# Turning a rounded numerical certificate into a proof: 5 electrons in 4 orbitals of TiH at 1.52 Å

TiH, with its nuclei 1.52 Å apart along z. We keep 5 electrons in 4 localized ROHF/def2-SVP orbitals of the doublet, and freeze the other 18. Filled in the mean field: 1 = dyz(Ti), 2 = σ(Ti–H). Half filled: 3 = s(Ti). Empty: 4 = dx²−y²(Ti). Only the repulsion integrals that round to at least 20 millihartree in size are kept, and the mean field of the others is included in h.

H = Σ h_pq E_pq + ½ Σ (pq|rs) (E_pq E_rs − δ_qr E_ps), where E_pq = a†_p↑ a_q↑ + a†_p↓ a_q↓. It is defined by these rounded integrals, in units of 10 millihartree, with h_pq = h_qp and (pq|rs) = (qp|rs) = (rs|pq). Any others are zero.
h11 = −196, h22 = −186, h33 = −131, h44 = −191, h23 = 13
(11|11) = 63, (11|22) = 35, (11|33) = 32, (11|44) = 59, (22|22) = 53, (22|33) = 24, (22|44) = 33, (33|33) = 26, (33|44) = 32, (44|44) = 63
(14|14) = 2, (23|23) = 2
(11|23) = −3, (22|23) = −7, (44|23) = −2, (44|34) = 2

Proved bounds are rounded outwards, and the gaps between them come from the printed numbers. Means, estimates and other approximate numbers below are rounded one at a time, so a list of them can miss its exact total in the last digit, and one that shows as zero may just be small.

Let E be the lowest energy of 5 electrons with total spin 1/2. A numerical solver can find a sum of squares that nearly equals H − L, but its output is inexact, so it proves nothing as it stands. The aim is to repair it while giving up as little of L as possible. We keep very few digits here, so that the cost of each step shows.

## A trial state

H is small enough to diagonalize numerically, so we use the ground state and its energy to choose a short trial state, allowing up to nine configurations and 30 determinants in all. For an upper bound, mix these configurations, where |↑2↓↑⟩ means a†_1↑ a†_2↑ a†_2↓ a†_3↓ a†_4↑ acting on the vacuum, and so on:
φ1 = |↑2↑↓⟩ − 2|↑2↓↑⟩ + |↓2↑↑⟩
φ2 = |↑202⟩
φ3 = |↑↑2↓⟩ − 2|↑↓2↑⟩ + |↓↑2↑⟩
The determinant |↑2↑↓⟩ has the energy −196 − 2·186 − 131 − 191 + 53 + 2·35 + 32 + 59 + 2·24 + 2·33 + 32 − 2 = −532. By the Slater–Condon rules, the lower triangle of ⟨φi|H + 532|φj⟩ is
φ1: −12
φ2: 6, 16
φ3: −6, 0, 132
Take ψ = 20 φ1 − 7 φ2 + φ3. Then ⟨ψ|H + 532|ψ⟩ = −5804 and ⟨ψ|ψ⟩ = 2455, so E ≤ −532 − 5804/2455 ≤ −534.36.

## The solver's answer

Let e_pqrs = E_pq E_rs − δ_qr E_ps, n_p = E_pp and T_pq = E_pq + E_qp, with numbers in place of subscripts, as in e1123, let N count the electrons, and let S² be the square of their total spin. P_pp = a_p↓ a_p↑ and P_pq = a_q↓ a_p↑ + a_p↓ a_q↑ remove singlet pairs. R_pq = (√2 a_q↑ a_p↑, a_q↓ a_p↑ + a_q↑ a_p↓, √2 a_q↓ a_p↓) removes a triplet pair. S_pq = ½ a_p† σ a_q, with σ the Pauli matrices, is a spin vector. Products of vectors are summed over their components. We give the solver a small penalty, refined over three runs, that favours using fewer operators. The solver says that H − L ≈ Σ G_XY X†Y + Z, with L = −534.74, where
Z = (N − 5)(−97.9 + 25.2 n1 + 19.8 n2 + 4.6 n3 + 23.6 n4 − 3.9 T23)
vanishes on the states in question. G should be positive semidefinite, which would make the first part a sum of squares. It has these blocks, shown by their lower triangles.

Block 1:
P11: 2.6
P33: −0.1, 2.8
P44: 2, 3.4, 5.9
P23: 0, 0.1, 0.1, 0
P34: 0, 0.6, 0.7, 0, 0.1

Block 2:
P11†: 0
P22†: 0, 0.6
P33†: 0.1, 1.4, 9.5
P44†: −0.1, 0, −2.9, 1.4
P23†: 0, 0, 0.3, −0.1, 0
P24†: 0, 0, −0.1, 0.1, 0, 0
P34†: 0, −0.1, −1.1, 0.4, 0, 0, 0.1

Block 3:
P14†: 2

Block 4:
R23†: 4.8
R24†: 0.3, 0

Block 5:
n1: 4.9
n2: −5, 6.4
E23: 0.7, −2.7, 6.8
E24: 0, 0, 0.2, 0
E32: 0.3, −0.4, 0.3, 0, 0
n3: 1.1, −2.6, 3.3, 0, 0.2, 2.3
E34: 0, −0.1, 0, 0, 0, 0.1, 0
E42: 0, 0, 0.1, 0, 0, 0, 0, 0
E43: 0, −0.1, 0, 0, 0, 0.1, 0, 0, 0
n4: 4.1, −5.2, 1.6, −0.1, 0.3, 2, 0.2, 0, 0.2, 4.4

Block 6:
S22: 0
S33: 0, 0.1
S34: −0.1, −0.2, 0.3
S43: −0.1, −0.2, 0.3, 0.3
S44: 0.1, 0.2, −0.3, −0.3, 0.3

## What is wrong with it

First, the identity isn't exact. To find the error ε = H − L − Z − Σ G X†Y, put everything in normal order, using
P_pr†P_qs = e_pqrs + e_psrq, halved for each P with two equal indices
R_pr†R_qs = e_pqrs − e_psrq
E_qp†E_rs = e_pqrs + δ_qr E_ps
S_qp†S_rs = ¾ δ_qr E_ps − ¼ e_pqrs − ½ e_psrq
The adjoints of P and R give the same two-electron terms, along with one-electron terms and constants from their commutators. An operator and its adjoint have the same mean in a real state, so we count them together. For example, here are a few coefficients in H, less those in Z and in each block that has them:
e2244: 33 − 43.4 + 10.4 + 0.05 = 0.05
e3333: 13 − 4.6 − 1.4 − 4.75 − 2.3 + 0.075 = 0.025
e3434: −3.4 + 2.9 + 0.45 = −0.05
e3444: 4 − 1.4 − 0.8 − 0.8 − 0.9 = 0.1
e4444: 31.5 − 23.6 − 2.95 − 0.7 − 4.4 + 0.225 = 0.075
Altogether,
ε = 0.74 − 0.2 E11 − 0.3 E22 + 0.4 E23 + 0.2 E24 − 0.1 E33 + 0.15 E34 − 0.05 E44 + 0.1 e1111 − 0.2 e1123 + 0.1 e1414 − 0.3 e2234 + 0.05 e2244 + 0.2 e2343 + 0.1 e2442 + 0.025 e3333 − 0.05 e3434 + 0.15 e3443 + 0.1 e3444 + 0.075 e4444

Second, an optimal G has eigenvalues at zero, and rounding pushes some of them below it. The blocks' lowest eigenvalues, rounded down and checked exactly, are −0.048, −0.073, 2, −0.019, −0.126 and −0.087.

## The crudest repair

The mean of each E is at most 2 in size, and that of each e at most 4. Adding up the sizes of the coefficients gives ε ≥ 0.74 − 2·1.4 − 4·1.45 = −7.86. A block whose lowest eigenvalue is −η is at least −η Σ X†X, and each X†X is at most its largest eigenvalue:
block 1: Σ X†X ≤ 1 + 1 + 1 + 2 + 2 = 7
block 2: Σ X†X ≤ 1 + 1 + 1 + 1 + 2 + 2 + 2 = 10
block 4: Σ X†X ≤ 6 + 6 = 12
block 5: Σ X†X ≤ 4 + 4 + 2 + 2 + 2 + 4 + 2 + 2 + 2 + 4 = 28
block 6: Σ X†X ≤ 0.75 + 0.75 + 1.5 + 1.5 + 0.75 = 5.25
So E ≥ −534.74 − 7.86 − 7·0.048 − 10·0.073 − 12·0.019 − 28·0.126 − 5.25·0.087 = −547.87875.

## Using the number of pairs

That allows every term of ε to be as bad as the limits of 2 and 4 permit, all at once, although its mean in ψ is only about −0.08. A better way is to treat ε like a Hamiltonian. For a fixed number of particles it is a constant plus a sum over pairs, with its one-particle part shared among each particle's partners. So it is at least that constant, plus the number of singlet pairs times the lowest singlet eigenvalue of that two-particle matrix, and the same for triplets. Here the electrons form 4 singlet and 6 triplet pairs, and the 3 holes 1.5 and 1.5. With the eigenvalues rounded down,
by electrons, ε ≥ 0.74 − 4·0.289 − 6·0.259 = −1.97
by holes, ε ≥ −0.46 − 1.5·0.038 − 1.5·0.035 = −0.5695

The same method applies to the sum of the terms −η Σ X†X, whose mean in ψ is about −1.89. By electrons, it is at least −0.958 − 4·0.58 − 6·0.072 = −3.71. By holes, it is at least −2.352 − 1.5·0.37 + 1.5·0.258 = −2.52. So E ≥ −534.74 − 0.5695 − 2.52 = −537.8295.

## Letting the pair blocks absorb the errors

An error only matters in the directions where G is nearly zero. Elsewhere G can absorb it for nothing. The blocks of P and R are themselves a two-particle matrix for electrons, and those of their adjoints are one for holes. So add ε, and the terms −η Σ X†X of all the other blocks, to one of these before taking its lowest eigenvalues.
With block 1, by electrons, the sum is at least −0.218 − 4·0.711 − 6·0.219 = −4.376.
With blocks 2, 3 and 4, by holes, the sum is at least −2.812 − 1.5·0.062 + 1.5·0.232 = −2.557.
So E ≥ −534.74 − 2.557 = −537.297.
We try the remaining repairs only by holes.

## Raising only the cheap diagonal entries

Adding η to every diagonal entry of a block costs η times the mean of Σ X†X. It may be cheaper to raise only the entries that its negative directions need, and among those to prefer an X†X with a small mean in ψ.
In block 1 the means are about 0.00, 0.00, 0.02, 0.98 and 1.47. Adding 0.17 for P33, 0.03 for P23 and 0.04 for P34 makes it positive.
In block 5 the means are about 1.00, 3.99, 0.00, 0.00, 1.02, 0.99, 1.51, 0.98, 1.47 and 1.06. Adding 0.33 for E24, 0.04 for E32, 0.13 for E34, 0.02 for E42, 0.13 for E43 and 0.15 for n4 makes it positive.
In block 6 the means are about 0.00, 0.73, 0.15, 0.12 and 0.74. Adding 0.2 for S22 and 0.07 for S33 makes it positive.
With these in place of the terms in η, the sum by holes is at least −1.37 − 1.5·0.175 − 1.5·0.12 = −1.8125. So E ≥ −534.74 − 1.8125 = −536.5525.

## Writing out the squares instead

Another way to make a block positive is to write it as explicit squares. Complete the square on its largest diagonal entry, round the coefficients, and repeat until only rounding errors are left. Squares are positive however they are rounded, and what is left of the block joins ε.
block 1: 5.9|P44 + 0.34 P11 + 0.58 P33 + 0.02 P23 + 0.12 P34|² + 1.92|P11 − 0.66 P33 − 0.02 P23 − 0.13 P34|²
block 5: 6.8|E23 + 0.1 n1 − 0.4 n2 + 0.03 E24 + 0.04 E32 + 0.49 n3 + 0.01 E42 + 0.24 n4|² + 5.31|n2 − 0.89 n1 + 0.02 E24 − 0.05 E32 − 0.24 n3 − 0.02 E34 + 0.01 E42 − 0.02 E43 − 0.86 n4|² + 0.63|n1 + 0.12 E24 + 0.06 E32 − 0.59 n3 − 0.15 E34 + 0.06 E42 − 0.15 E43 − 0.2 n4|²
block 6: 0.3|S34 + S43 − 0.33 S22 − 0.67 S33 − S44|²
With no terms in η, the sum by holes is then at least 0.71804 − 1.5·0.375 − 1.5·0.432 = −0.49246. So E ≥ −534.74 − 0.49246 = −535.23246.

## What each repair costs

| repair | loss from L, in millihartree |
| --- | --- |
| adding up the sizes | 131 |
| counting pairs | 30.9 |
| absorbing the errors | 25.6 |
| raising only the cheap entries | 18.1 |
| writing out the squares | 4.92 |

## Result

So, rounding outwards, −535.24 ≤ E ≤ −534.36 is proved for this Hamiltonian. The window is 0.88 wide (about 8.8 millihartree). Diagonalizing in floating point gives E ≈ −534.38, which isn't part of the proof.

# The same method for 5 electrons in 4 orbitals of TiH at 2.25 Å

TiH, with its nuclei 2.25 Å apart along z. We keep 5 electrons in 4 localized ROHF/def2-SVP orbitals of the doublet, and freeze the other 18. Filled in the mean field: 1 = dyz(Ti), 2 = σ(Ti–H). Half filled: 3 = σ*(Ti–H). Empty: 4 = dx²−y²(Ti). Only the repulsion integrals that round to at least 20 millihartree in size are kept, and the mean field of the others is included in h.

H = Σ h_pq E_pq + ½ Σ (pq|rs) (E_pq E_rs − δ_qr E_ps), where E_pq = a†_p↑ a_q↑ + a†_p↓ a_q↓. It is defined by these rounded integrals, in units of 10 millihartree, with h_pq = h_qp and (pq|rs) = (qp|rs) = (rs|pq). Any others are zero.
h11 = −186, h22 = −148, h33 = −125, h44 = −181, h23 = 7, h24 = 3, h34 = −7
(11|11) = 65, (11|22) = 27, (11|33) = 31, (11|44) = 58, (22|22) = 44, (22|33) = 21, (22|44) = 26, (33|33) = 26, (33|44) = 31, (44|44) = 61
(14|14) = 3, (23|23) = 3, (34|34) = 2
(11|24) = −3, (11|34) = 4, (22|23) = −8, (22|24) = 3, (44|24) = −2, (44|34) = 5

Let E be the lowest energy of 5 electrons with total spin 3/2.

## A trial state

H is small enough to diagonalize numerically, so we use the ground state and its energy to choose a short trial state, allowing up to nine configurations and 30 determinants in all. For an upper bound, mix these configurations, where |↑2↑↑⟩ means a†_1↑ a†_2↑ a†_2↓ a†_3↑ a†_4↑ acting on the vacuum, and so on:
φ1 = |↑2↑↑⟩
φ2 = |↑↑2↑⟩
φ3 = |↑↑↑2⟩
The determinant |↑2↑↑⟩ has the energy −186 − 2·148 − 125 − 181 + 44 + 2·27 + 31 + 58 + 2·21 + 2·26 + 31 − 3 − 3 − 2 = −484. By the Slater–Condon rules, the lower triangle of ⟨φi|H + 484|φj⟩ is
φ1: 0
φ2: 1, 14
φ3: 1, −2, 25
Take ψ = 20 φ1 − 2 φ2 − φ3. Then ⟨ψ|H + 484|ψ⟩ = −47 and ⟨ψ|ψ⟩ = 405, so E ≤ −484 − 47/405 ≤ −484.11.

## The solver's answer

The solver says that H − L ≈ Σ G_XY X†Y + Z, with L = −484.12, where
Z = (N − 5)(−88.4 + 26.4 n1 + 8.5 n2 + 8.9 n3 + 24.4 n4 + 0.1 T23 − 0.6 T24 + 2.5 T34) + 0.1(S² − 3.75)
vanishes on the states in question. G should be positive semidefinite, which would make the first part a sum of squares. It has these blocks, shown by their lower triangles.

Block 1:
P33: 0.5
P44: 0.1, 0
P34: −0.3, −0.1, 0.1

Block 2:
P22†: 18.5
P33†: 3.4, 0.6
P44†: 0.4, 0.1, 0
P23†: −7.5, −1.4, −0.2, 3.1
P24†: 1.8, 0.3, 0, −0.7, 0.2
P34†: −0.2, 0, 0, 0.1, 0, 0

Block 3:
R23†: 1.1
R24†: −0.9, 1.7
R34†: 0, 0.1, 0

Block 4:
n1: 6.2
n2: −3.9, 4.3
E23: 0, −0.9, 1.1
E24: −2.7, 2.1, −0.1, 1.6
E32: −0.1, 0.3, −0.2, 0.1, 0.1
n3: −2.1, −0.2, 1.7, 0.4, −0.3, 3.6
E34: 0.6, −0.4, −0.4, 0.1, 0.1, −1.2, 0.9
E42: 0.3, −0.4, 0.1, −0.2, 0, 0, 0, 0
E43: 0.9, −0.5, −0.2, 0.2, 0.1, −1, 0.9, 0, 1
n4: 3.6, −4.4, 0, −1.9, −0.2, −1.2, 1.4, 0.4, 1.2, 6.2

Block 5:
E12: 0
E13: 0, 0.1
E14: 0.1, −0.2, 1.5
E21: 0, 0, −0.1, 0.1
E31: 0, 0, 0.2, 0, 0
E41: 0.1, −0.2, 1.5, −0.1, 0.2, 1.6

## What is wrong with it

First, the identity isn't exact.
For example, here are a few coefficients in H, less those in Z and in each block that has them:
e2233: 21 − 17.35 − 3.1 − 1.1 + 0.4 = −0.15
e2244: 26 − 32.85 − 0.2 − 1.7 + 8.8 = 0.05
e2332: 3 + 0.1 − 3.1 + 1.1 − 1.2 = −0.1
e3333: 13 − 8.825 − 0.25 − 0.3 − 3.6 = 0.025
e3443: 2 + 0.1 − 0.1 − 1.9 = 0.1
Altogether,
ε = −0.005 + 0.025 E11 + 0.125 E22 − 0.4 E24 + 0.125 E33 − 0.2 E34 + 0.025 E44 − 0.025 e1111 − 0.05 e1122 − 0.05 e1133 + 0.05 e1144 + 0.025 e2222 + 0.2 e2224 − 0.15 e2233 + 0.05 e2244 − 0.1 e2332 − 0.2 e2333 − 0.2 e2342 + 0.2 e2433 + 0.2 e2444 + 0.025 e3333 + 0.05 e3344 + 0.1 e3443 − 0.025 e4444

Second, an optimal G has eigenvalues at zero, and rounding pushes some of them below it. The blocks' lowest eigenvalues, rounded down and checked exactly, are −0.088, −0.068, −0.011, −0.11 and −0.043.

## The crudest repair

Adding up the sizes of the coefficients gives ε ≥ −0.005 − 2·0.9 − 4·1.7 = −8.605. A block whose lowest eigenvalue is −η is at least −η Σ X†X, and each X†X is at most its largest eigenvalue:
block 1: Σ X†X ≤ 1 + 1 + 2 = 4
block 2: Σ X†X ≤ 1 + 1 + 1 + 2 + 2 + 2 = 9
block 3: Σ X†X ≤ 6 + 6 + 6 = 18
block 4: Σ X†X ≤ 4 + 4 + 2 + 2 + 2 + 4 + 2 + 2 + 2 + 4 = 28
block 5: Σ X†X ≤ 2 + 2 + 2 + 2 + 2 + 2 = 12
So E ≥ −484.12 − 8.605 − 4·0.088 − 9·0.068 − 18·0.011 − 28·0.11 − 12·0.043 = −497.483.

## Using the number of pairs

That allows every term of ε to be as bad as the limits of 2 and 4 permit, all at once, although its mean in ψ is only about 0.19. A better way is to treat ε like a Hamiltonian. Here the electrons form 2.5 singlet and 7.5 triplet pairs, and the 3 holes 0 and 3. With the eigenvalues rounded down,
by electrons, ε ≥ −0.005 − 2.5·0.287 − 7.5·0.069 = −1.24
by holes, ε ≥ 0.195 − 3·0.133 = −0.204

The same method applies to the sum of the terms −η Σ X†X, whose mean in ψ is about −1.06. By electrons, it is at least −0.81 − 2.5·0.584 = −2.27. By holes, it is at least −2.112 + 3·0.22 = −1.452. So E ≥ −484.12 − 0.204 − 1.452 = −485.776.

## Letting the pair blocks absorb the errors

The blocks of P and R are themselves a two-particle matrix for electrons, and those of their adjoints are one for holes. So add ε, and the terms −η Σ X†X of all the other blocks, to one of these before taking its lowest eigenvalues.
With block 1, by electrons, the sum is at least −0.815 − 2.5·0.669 − 7.5·0.042 = −2.8025.
With blocks 2 and 3, by holes, the sum is at least −1.917 + 3·0.171 = −1.404.
So E ≥ −484.12 − 1.404 = −485.524.
We try the remaining repairs only by holes.

## Raising only the cheap diagonal entries

In block 1 the means are about 0.01, 0.00 and 0.01. Adding 0.07 for P44 and 0.12 for P34 makes it positive.
In block 4 the means are about 1.00, 3.96, 0.01, 0.00, 0.99, 1.03, 0.00, 0.99, 0.01 and 1.01. Adding 0.25 for n1, 0.01 for n2, 0.1 for E23, 0.06 for E24, 0.13 for E34, 0.13 for E42, 0.27 for E43 and 0.08 for n4 makes it positive.
In block 5 the means are about 0.99, 0.01, 0.00, 0.00, 0.00 and 0.00. Adding 0.02 for E12 and 0.1 for E31 makes it positive.
With these in place of the terms in η, the sum by holes is at least −1.475 + 3·0.25 = −0.725. So E ≥ −484.12 − 0.725 = −484.845.

## Writing out the squares instead

block 1: 0.5|P33 + 0.2 P44 − 0.6 P34|²
block 4: 6.2|n1 − 0.63 n2 − 0.44 E24 − 0.02 E32 − 0.34 n3 + 0.1 E34 + 0.05 E42 + 0.15 E43 + 0.58 n4|² + 4.11|n4 − 0.52 n2 − 0.08 E24 − 0.03 E32 + 0.01 n3 + 0.25 E34 + 0.05 E42 + 0.16 E43|² + 2.88|n3 − 0.52 n2 + 0.59 E23 − 0.18 E24 − 0.12 E32 − 0.35 E34 + 0.04 E42 − 0.24 E43|² + 0.59|E43 + 0.12 n2 + 0.35 E23 + 0.91 E24 + 0.09 E32 + 0.68 E34 − 0.09 E42|²
block 5: 1.6|E41 + 0.06 E12 − 0.13 E13 + 0.94 E14 − 0.06 E21 + 0.13 E31|²
With no terms in η, the sum by holes is then at least −0.248516 − 3·0.004 = −0.260516. So E ≥ −484.12 − 0.260516 = −484.380516.

## What each repair costs

| repair | loss from L, in millihartree |
| --- | --- |
| adding up the sizes | 134 |
| counting pairs | 16.6 |
| absorbing the errors | 14.0 |
| raising only the cheap entries | 7.25 |
| writing out the squares | 2.61 |

## Result

So, rounding outwards, −484.39 ≤ E ≤ −484.11 is proved for this Hamiltonian. The window is 0.28 wide (about 2.8 millihartree). Diagonalizing in floating point gives E ≈ −484.12, which isn't part of the proof.

# The same method for 5 electrons in 4 orbitals of TiH at 3.05 Å

TiH, with its nuclei 3.05 Å apart along z. We keep 5 electrons in 4 localized ROHF/def2-SVP orbitals of the doublet, and freeze the other 18. Filled in the mean field: 1 = dyz(Ti), 2 = s(Ti). Half filled: 3 = s(H). Empty: 4 = d(Ti). Only the repulsion integrals that round to at least 20 millihartree in size are kept, and the mean field of the others is included in h.

H = Σ h_pq E_pq + ½ Σ (pq|rs) (E_pq E_rs − δ_qr E_ps), where E_pq = a†_p↑ a_q↑ + a†_p↓ a_q↓. It is defined by these rounded integrals, in units of 10 millihartree, with h_pq = h_qp and (pq|rs) = (qp|rs) = (rs|pq). Any others are zero.
h11 = −180, h22 = −125, h33 = −118, h44 = −178, h23 = −4, h34 = 1
(11|11) = 66, (11|22) = 30, (11|33) = 18, (11|44) = 59, (22|22) = 24, (22|33) = 19, (22|44) = 30, (33|33) = 58, (33|44) = 18, (44|44) = 63
(14|14) = 3, (23|23) = 3
(11|23) = −3, (33|23) = 9, (44|23) = −3

Let E be the lowest energy of 5 electrons with total spin 1/2.

## A trial state

H is small enough to diagonalize numerically, so we use the ground state and its energy to choose a short trial state, allowing up to nine configurations and 30 determinants in all. For an upper bound, mix these configurations, where |↑2↓↑⟩ means a†_1↑ a†_2↑ a†_2↓ a†_3↓ a†_4↑ acting on the vacuum, and so on:
φ1 = |↑2↑↓⟩ − 2|↑2↓↑⟩ + |↓2↑↑⟩
φ2 = |↑↑2↓⟩ − 2|↑↓2↑⟩ + |↓↑2↑⟩
φ3 = |↑220⟩
φ4 = |↑202⟩
The determinant |↑2↑↓⟩ has the energy −180 − 2·125 − 118 − 178 + 24 + 2·30 + 18 + 59 + 2·19 + 2·30 + 18 − 3 = −452. By the Slater–Condon rules, the lower triangle of ⟨φi|H + 452|φj⟩ is
φ1: −18
φ2: 6, 84
φ3: 3, 0, 34
φ4: 3, 0, 0, 48
Take ψ = 20 φ1 − φ2 − 2 φ3 − φ4. Then ⟨ψ|H + 452|ψ⟩ = −7532 and ⟨ψ|ψ⟩ = 2411, so E ≤ −452 − 7532/2411 ≤ −455.12.

## The solver's answer

The solver says that H − L ≈ Σ G_XY X†Y + Z, with L = −455.17, where
Z = (N − 5)(−84.3 + 25.7 n1 + 6.4 n2 + 8.9 n3 + 25.3 n4 + 0.8 T23 + 0.1 T24 + 0.1 T34)
vanishes on the states in question. G should be positive semidefinite, which would make the first part a sum of squares. It has these blocks, shown by their lower triangles.

Block 1:
P11†: 0.9

Block 2:
P22†: 9.9
P33†: 3.9, 11.1
P23†: −1, 1.4, 0.5
P24†: −0.1, −0.3, 0, 0
P34†: −0.2, −0.3, 0, 0, 0

Block 3:
R12†: 0.1

Block 4:
R23†: 1.6
R24†: −0.1, 0.1
R34†: 0.2, 0, 0

Block 5:
n1: 6.8
n2: −1.1, 0.6
E23: −4.2, 0.2, 4.1
E24: 0.1, 0, −0.1, 0
E32: 0.4, 0, −0.4, 0, 0
n3: −8.3, 0.7, 7.7, −0.2, −0.8, 14.5
E34: −0.3, 0, 0.3, 0, 0, 0.6, 0
E42: −0.2, 0.1, 0.2, 0, 0, 0.4, 0, 0
E43: 0.2, 0, −0.2, 0, 0, −0.4, 0, 0, 0
n4: 4, −0.9, −4.2, 0.2, 0.4, −8.1, −0.4, −0.3, 0.2, 6.2

Block 6:
E12: 0
E13: 0, 0
E14: −0.1, 0.1, 1.5
E21: 0, 0, 0.1, 0.1
E31: 0, 0, −0.1, 0, 0
E41: −0.1, 0.1, 1.5, 0.1, −0.1, 1.4

## What is wrong with it

First, the identity isn't exact.
For example, here are a few coefficients in H, less those in Z and in each block that has them:
e1111: 33 − 25.7 − 0.45 − 6.8 = 0.05
e2222: 12 − 6.4 − 4.95 − 0.6 = 0.05
e2224: −0.2 + 0.2 − 0.2 = −0.2
e2233: 19 − 15.3 − 0.5 − 1.6 − 1.4 = 0.2
e3333: 29 − 8.9 − 5.55 − 14.5 = 0.05
Altogether,
ε = −0.03 + 0.1 E22 + 0.4 E23 + 0.2 E24 − 0.3 E33 + 0.1 E44 + 0.05 e1111 + 0.1 e1441 + 0.05 e2222 − 0.2 e2224 + 0.2 e2233 − 0.1 e2323 − 0.2 e2333 − 0.2 e2433 + 0.1 e2442 + 0.05 e3333 + 0.2 e3444

Second, an optimal G has eigenvalues at zero, and rounding pushes some of them below it. The blocks' lowest eigenvalues, rounded down and checked exactly, are 0.9, −0.036, 0.1, −0.026, −0.113 and −0.052.

## The crudest repair

Adding up the sizes of the coefficients gives ε ≥ −0.03 − 2·1.1 − 4·1.45 = −8.03. A block whose lowest eigenvalue is −η is at least −η Σ X†X, and each X†X is at most its largest eigenvalue:
block 2: Σ X†X ≤ 1 + 1 + 2 + 2 + 2 = 8
block 4: Σ X†X ≤ 6 + 6 + 6 = 18
block 5: Σ X†X ≤ 4 + 4 + 2 + 2 + 2 + 4 + 2 + 2 + 2 + 4 = 28
block 6: Σ X†X ≤ 2 + 2 + 2 + 2 + 2 + 2 = 12
So E ≥ −455.17 − 8.03 − 8·0.036 − 18·0.026 − 28·0.113 − 12·0.052 = −467.744.

## Using the number of pairs

That allows every term of ε to be as bad as the limits of 2 and 4 permit, all at once, although its mean in ψ is only about 0.27. A better way is to treat ε like a Hamiltonian. Here the electrons form 4 singlet and 6 triplet pairs, and the 3 holes 1.5 and 1.5. With the eigenvalues rounded down,
by electrons, ε ≥ −0.03 − 4·0.167 − 6·0.112 = −1.37
by holes, ε ≥ 0.47 − 1.5·0.498 − 1.5·0.324 = −0.763

The same method applies to the sum of the terms −η Σ X†X, whose mean in ψ is about −1.63. By electrons, it is at least −0.756 − 4·0.371 − 6·0.004 = −2.264. By holes, it is at least −1.808 − 1.5·0.237 + 1.5·0.226 = −1.8245. So E ≥ −455.17 − 0.763 − 1.8245 = −457.7575.

## Letting the pair blocks absorb the errors

The blocks of P and R are themselves a two-particle matrix for electrons, and those of their adjoints are one for holes. So add ε, and the terms −η Σ X†X of all the other blocks, to one of these before taking its lowest eigenvalues.
With blocks 1, 2, 3 and 4, by holes, the sum is at least −1.338 − 1.5·0.409 + 1.5·0.076 = −1.8375.
So E ≥ −455.17 − 1.8375 = −457.0075.

## Raising only the cheap diagonal entries

In block 5 the means are about 1.00, 3.99, 0.00, 0.00, 1.00, 1.01, 1.49, 1.00, 1.50 and 1.00. Adding 0.09 for n2, 0.27 for E23, 0.26 for E24, 0.14 for E32, 0.1 for E34, 0.13 for E42 and 0.06 for E43 makes it positive.
In block 6 the means are about 1.00, 1.50, 0.00, 0.00, 1.49 and 0.00. Adding 0.03 for E12, 0.03 for E13, 0.03 for E31 and 0.11 for E41 makes it positive.
With these in place of the terms in η, the sum by holes is at least 0.11 − 1.5·0.842 − 1.5·0.258 = −1.54. So E ≥ −455.17 − 1.54 = −456.71.

## Writing out the squares instead

block 5: 14.5|n3 − 0.57 n1 + 0.05 n2 + 0.53 E23 − 0.01 E24 − 0.06 E32 + 0.04 E34 + 0.03 E42 − 0.03 E43 − 0.56 n4|² + 2.09|n1 − 0.33 n2 + 0.09 E23 + 0.01 E24 − 0.05 E32 + 0.01 E34 + 0.02 E42 − 0.02 E43 − 0.3 n4|² + 1.46|n4 − 0.48 n2 + 0.11 E23 + 0.09 E24 − 0.08 E32 − 0.05 E34 − 0.03 E42 − 0.04 E43|²
block 6: 1.5|E14 + E41 − 0.07 E12 + 0.07 E13 + 0.07 E21 − 0.07 E31|²
With no terms in η, the sum by holes is then at least 0.17518 − 1.5·0.36 − 1.5·0.164 = −0.61082. So E ≥ −455.17 − 0.61082 = −455.78082.

## What each repair costs

| repair | loss from L, in millihartree |
| --- | --- |
| adding up the sizes | 126 |
| counting pairs | 25.9 |
| absorbing the errors | 18.4 |
| raising only the cheap entries | 15.4 |
| writing out the squares | 6.11 |

## Result

So, rounding outwards, −455.79 ≤ E ≤ −455.12 is proved for this Hamiltonian. The window is 0.67 wide (about 6.7 millihartree). Diagonalizing in floating point gives E ≈ −455.15, which isn't part of the proof.